Proving the ground-state spin of a wheel with 6 spokes as the repulsion varies

The seven sites have one orbital each, and the 12 bonds are 1–2–…–7, 1–6, 1–7, 2–7, 3–7, 4–7 and 5–7. The Hamiltonian is H = −t Σ hᵢⱼ + U Σ nᵢ↑nᵢ↓, where hᵢⱼ = Σσ (c†ᵢσ cⱼσ + h.c.) hops along a bond. Here t = 1, so energies are in units of t.

E(S) is the finite model's lowest energy with nine electrons and total spin S. Which spin is lowest at each point of 1.5 ≤ U ≤ 4?

Lower bounds are rounded down, intervals where the spin is proved are rounded inwards, and those that contain a crossing outwards. Percentages come from the printed intervals.

The one-electron levels are −3.646, −1 (twice), 1 (twice), 1.646 and 2, so nine free electrons leave an open shell, with three in the two orbitals at 1. Values on a grid prove nothing in between, but each E is a minimum of functions linear in U, and so is concave. It therefore lies above the chord through any two lower bounds, between their points, and below the straight line ⟨H(U)⟩ of any one trial state, whose slope is that state's number of doubly occupied sites. The lower bounds below come from verified Cholesky factorizations (the numbers of multiplets are 490 for S = 1/2 and 224 for S = 3/2; 0.4 s in all), and the lines from the lowest state at each point, rounded upwards.

U | E(1/2) ≥ | line above E(1/2) | E(3/2) ≥ | line above E(3/2) | other spins ≥
1.5 | −4.0802 | −8.0076 + 2.6184U | −3.9383 | −7.528 + 2.3932U | −1.6458
2.3 | −2.0596 | −7.681 + 2.4442U | −2.0543 | −7.3874 + 2.3188U | −0.0458
2.5 | −1.5742 | −7.6021 + 2.4113U | −1.5922 | −7.3473 + 2.3021U | 0.3542
4 | 1.9090 | −7.1038 + 2.2533U | 1.7802 | −7.0263 + 2.2017U | 3.3542

The lines above E(3/2) from U = 2.5 and 4 meet at U ≈ 3.1972, at a height of 0.0130. The nearest rival chord, under E(1/2), is at 0.0448 there and clears both ends too, so S = 3/2 on that whole interval. Between U = 2.3 and 2.5, the chord under E(3/2) minus the line −7.681 + 2.4442U above E(1/2) goes from 0.00504 to −0.0217, which gives S = 1/2 from 2.3 up to 2.337. Between U = 2.5 and 2.3, the chord under E(1/2) minus the line −7.3473 + 2.3021U above E(3/2) goes from 0.01785 to −0.00713, which gives S = 3/2 from 2.5 down to 2.358. The points were chosen one at a time, each near the middle of a long stretch that was still open. Using every interval's chords and the lines from its two ends, they decide this much:

point added | proved | share of the range left open
1.5 and 4 | S = 1/2 on (1.5, 1.92); S = 3/2 on (3.34, 4) | 57%
2.5 | S = 1/2 on (1.5, 2.21); S = 3/2 on (2.42, 4) | 8.4%
2.3 | S = 1/2 on (1.5, 2.337); S = 3/2 on (2.351, 4) | 0.56%

The doublet and the quartet cross somewhere in 2.337 ≤ U ≤ 2.351. At U = 2.3 their lines' slopes are 2.4442 and 2.3188, so raising U favours the quartet.